A stack of two layers of electrons and holes

Fermions with the Coulomb interaction fill parallel planes, each with density 1/(πr_s²) and a neutralizing background in that plane, with no tunnelling. In Hartree units, we bound the ground-state energy per particle, ε, for d = 5, 15 and 20.

Layer | Height z | Charge | r_s | Flavours | Mass
1 | 0 | −1 | 6 | 2 | 2
2 | d | 1 | 10 | 2 | 1

Bounds on ε are rounded outwards (lower ones down, upper ones up). Gaps and the trial's gain come from the printed numbers.

A layer with ν flavours has kinetic energy at least t = 1/(ν m r_s²), and its Fermi sea has the exchange energy −8/(3π√ν r_s). From above, each layer is independently a sea, a polarized sea or a crystal (a polarized determinant of Gaussians on a triangular lattice). Let x be its share of the particles.

Layer | Share x | t | Exchange | Best state | Kinetic | Potential
1 | 25/34 | 0.00694 | −0.100 | crystal | 0.0240 | −0.1624
2 | 9/34 | 0.00500 | −0.0600 | crystal | 0.0173 | −0.0974
So Σxt = 0.0064 and ε ≤ −0.122.

From below (Onsager, Lieb–Narnhofer), smear each charge of layer i, and its background, over a ball of radius Rᵢ, and let zᵢⱼ be the layers' distances. By Newton's theorem that can only lower repulsion, and leaves attraction alone if Rᵢ + Rⱼ ≤ zᵢⱼ. The smeared energy is positive, once the self-energies 3x/(5R) are added. A sheet's potential is −2πn|z|, so unsmearing the backgrounds costs xᵢ⟨|zᵢⱼ + h − h′| − zᵢⱼ⟩/r_s,j² for each ordered pair of layers, h and h′ being heights in their balls. Within a layer that's 18xR/(35r_s²). For hollow shells 3/5 and 18/35 become 1/2 and 2/3.

d = 5 | 1 | 2
R | 3 | 2
R/r_s | 0.50 | 0.20
self-energy | 0.1471 | 0.0794
own background | 0.0315 | 0.0027
Opposite charges about touch for 1–2 (3 + 2 ≤ 5). No two layers' balls overlap. So ε ≥ 0.0064 − 0.2265 − 0.0342, which certifies −0.255.

d = 15 | 1 | 2
R | 6.3 | 8.7
R/r_s | 1.1 | 0.87
self-energy | 0.0700 | 0.0183
own background | 0.0662 | 0.0118
Opposite charges about touch for 1–2 (6.3 + 8.7 ≤ 15). No two layers' balls overlap. So ε ≥ 0.0064 − 0.0883 − 0.0780, which certifies −0.160.

d = 20 | 1 | 2
R | 6.5 | 10.8
R/r_s | 1.1 | 1.1
self-energy | 0.0679 | 0.0147
own background | 0.0683 | 0.0147
No two layers' balls overlap. So ε ≥ 0.0064 − 0.0826 − 0.0830, which certifies −0.160.

ε ≥ | d = 5 | d = 15 | d = 20
equal shells | −0.233 (R = 2.5) | −0.169 (R = 5.7) | −0.169 (R = 5.7)
unequal shells | −0.227 | −0.166 | −0.166
unequal balls | −0.255 | −0.160 | −0.160
best gap/0.128, the trial's gain over Σxt | 82% | 30% | 30%